Bounds on the spin states of two spin-3/2 ions joined by a ligand at 95°

The cluster has eight orbitals and 10 electrons, with model parameters in eV:
- ions A and B: orbitals d₁, d₂ and d₃ at ε = −5; U = 3, J = 0.5
- ligand L: orbitals x and y at ε = −6; U = 4, J = 1.2
Each atom has Σ εᵢnᵢ + U Σ nᵢ↑nᵢ↓, plus Kanamori's (U − 5J/2)nᵢnⱼ − 2J Sᵢ·Sⱼ + J(c†ᵢ↑c†ᵢ↓cⱼ↓cⱼ↑ + h.c.) for each pair of its orbitals. The hopping −t Σσ (c†ᵢσ cⱼσ + h.c.) has t = 0.74 for A(d₁)–L(x); t = −0.74 for B(d₁)–L(x); t = 0.68 for A(d₁)–L(y) and B(d₁)–L(y); t = 0.1 for A(d₁)–B(d₁).

E(S) is this finite model's lowest energy with total spin S, measured from −33 eV, the rounded minimum without hopping. Which spin is lowest, and how much of the Hilbert space does a proof need?

Bounds are rounded outwards (lower ones down, upper ones up, after a tiny safety margin that can shift even round values). Differences and percentages come from the printed numbers.

Write n(s) for an atom with n electrons and spin s. The atomic multiplets used below are
- A and B: 2(1) at −8.5; 2(0) at −7.5; 3(3/2) at −10.5; 3(1/2) at −9; 4(1) at −8.5; 4(0) at −7.5
- L: 2(1) at −11.6; 2(0) at −9.2 and −6.8; 3(1/2) at −12; 4(0) at −12

Sort the states of spin S into classes by the multiplet on each atom, merging classes that differ by a symmetry of the bond pattern. If a state's parts have lengths xₖ, then ⟨H⟩ ≥ Σ fₖxₖ² − 2Σ τₖₗxₖxₗ, where fₖ is class k's atomic energy and τₖₗ, for l < k, is the norm of the hopping between two classes. So this comparison matrix's lowest eigenvalue bounds E(S) from below. H also conserves the parity of the electron count in each of {A(d₁), L(x), L(y), B(d₁)}, A(d₂), A(d₃), B(d₂) and B(d₃), so each parity sector can have its own matrix, and E(S) is at least the least of their bounds. Numerically a lowest state lies in (even, odd, odd, odd, odd) for S = 0 and 3. There the matrix has 13 classes for S = 0 and three classes for S = 3. Hopping within a class lowers f by the amount shown.

class | A L B | f | τ to earlier rows, S = 0 | τ to earlier rows, S = 3 | x² at the bound, S = 3 | true weight
1 | 3(3/2) 4(0) 3(3/2) | 0 | – | – | 0.721 | 0.733
2 | 4(1) 3(1/2) 3(3/2) | 2 | 1.42 to 1, 0.0333 within | 1.42 to 1, 0.100 within | 0.260 | 0.249
3 | 3(1/2) 4(0) 3(1/2) | 3 | – | no such state | – | –
4 | 4(1) 3(1/2) 3(1/2) | 3.5 | 0.0943 to 2, 1.42 to 3, 0.0333 within | no such state | – | –
5 | 4(1) 4(0) 2(1) | 4 | 0.163 to 1, 1.16 to 2, 0.115 to 3, 0.821 to 4 | no such state | – | –
6 | 4(1) 2(1) 4(1) | 4.4 | 0.821 to 2, 1.16 to 4 | 1.42 to 2 | 0.019 | 0.018
7 | 4(0) 3(1/2) 3(1/2) | 4.5 | 1.42 to 3, 0.100 to 4, 0.100 within | no such state | – | –
8 | 4(1) 2(1) 4(0) | 5.4 | 1.00 to 4, 1.00 to 7 | no such state | – | –
9 | 4(0) 4(0) 2(0) | 6 | 0.200 to 3, 1.42 to 7 | no such state | – | –
10 | 4(1) 2(0) 4(1) | 6.8 | 1.16 to 2, 0.821 to 4 | no such state | – | –
11 | 4(0) 2(0) 4(0) | 8.8 | 1.42 to 7 | no such state | – | –
12 | 4(1) 2(0) 4(1) | 9.2 | 1.16 to 2, 0.821 to 4 | no such state | – | –
13 | 4(0) 2(0) 4(0) | 11.2 | 1.42 to 7 | no such state | – | –

With their entries unrounded, the matrices' lowest eigenvalues are at least −1.0132 and −0.8530. Next, keep all states below a cut in f. Alone they give an upper bound. Keeping their coupling to the rest, whose own block is replaced by floors from its comparison matrix, gives a lower bound. For S = 3 the cuts keep 1, 13, 28 and 28 of 28 states. The last row is a verified diagonalization, and the others took 36 s in all.

method | E(0) | E(1) | E(2) | E(3)
classes by charge alone | ≥ −1.8171 | ≥ −1.8294 | ≥ −1.5143 | ≥ −0.8951
classes by multiplet | ≥ −1.2040 | ≥ −2.1211 | ≥ −1.7299 | ≥ −0.8951
classes by multiplet and parity | ≥ −1.0132 | ≥ −1.3881 | ≥ −1.3180 | ≥ −0.8530
cut at 1 eV | [−1.014, 0.001] | [−1.389, 0.001] | [−1.318, 0.001] | [−0.853, 0.001]
cut at 3 eV | [−1.014, −0.738] | [−1.389, −0.738] | [−0.960, −0.737] | [−0.8263, −0.7367]
cut at 6 eV | [−0.8197, −0.7791] | [−0.8208, −0.7875] | [−0.8230, −0.8036] | [−0.8263, −0.8262]
cut at 10 eV | [−0.8197, −0.8196] | [−0.8208, −0.8207] | [−0.8230, −0.8229] | [−0.8263, −0.8262]
all states | [−0.81969, −0.81968] | [−0.82080, −0.82079] | [−0.82300, −0.82299] | [−0.82627, −0.82626]

For S = 3 the multiplet bound in the sector shown misses the last row's upper end by 0.02674 eV, or 3.2% of |E(3)|, which measures the gain from hopping. Making the true state's couplings between classes all negative changes nothing, so the slack comes from its parts not attaining the norms and floors. Finer classes needn't help: for S = 1 and 2, splitting the charge classes by multiplet lowers the bound. The ground state is a septet, and the quintet is 3.26 to 3.28 meV higher. Given its upper bound, the rows down to the cut at 6 eV already exclude the other spins shown. Comparing the bounds by multiplet and parity with each other would wrongly favour S = 1. Successive intervals from S = 0 are in the ratio 1 : 1.98 : 2.95, where a Heisenberg coupling gives 1 : 2 : 3 and pure double exchange gives equal ones.

With every hopping scaled, the bound by multiplet and parity and a numerical eigenvector give these brackets.

factor | E(0) | E(1) | E(2) | E(3) | width/|E(3)|
0.25 | [−0.0645, −0.0624] | [−0.0664, −0.0623] | [−0.0664, −0.0622] | [−0.06283, −0.06201] | 1.3%
0.5 | [−0.259, −0.237] | [−0.289, −0.237] | [−0.290, −0.237] | [−0.2424, −0.2369] | 2.3%
1.5 | [−2.189, −1.579] | [−3.769, −1.582] | [−2.834, −1.588] | [−1.653, −1.597] | 3.5%
2 | [−4.195, −2.432] | [−6.486, −2.436] | [−4.516, −2.445] | [−2.543, −2.458] | 3.5%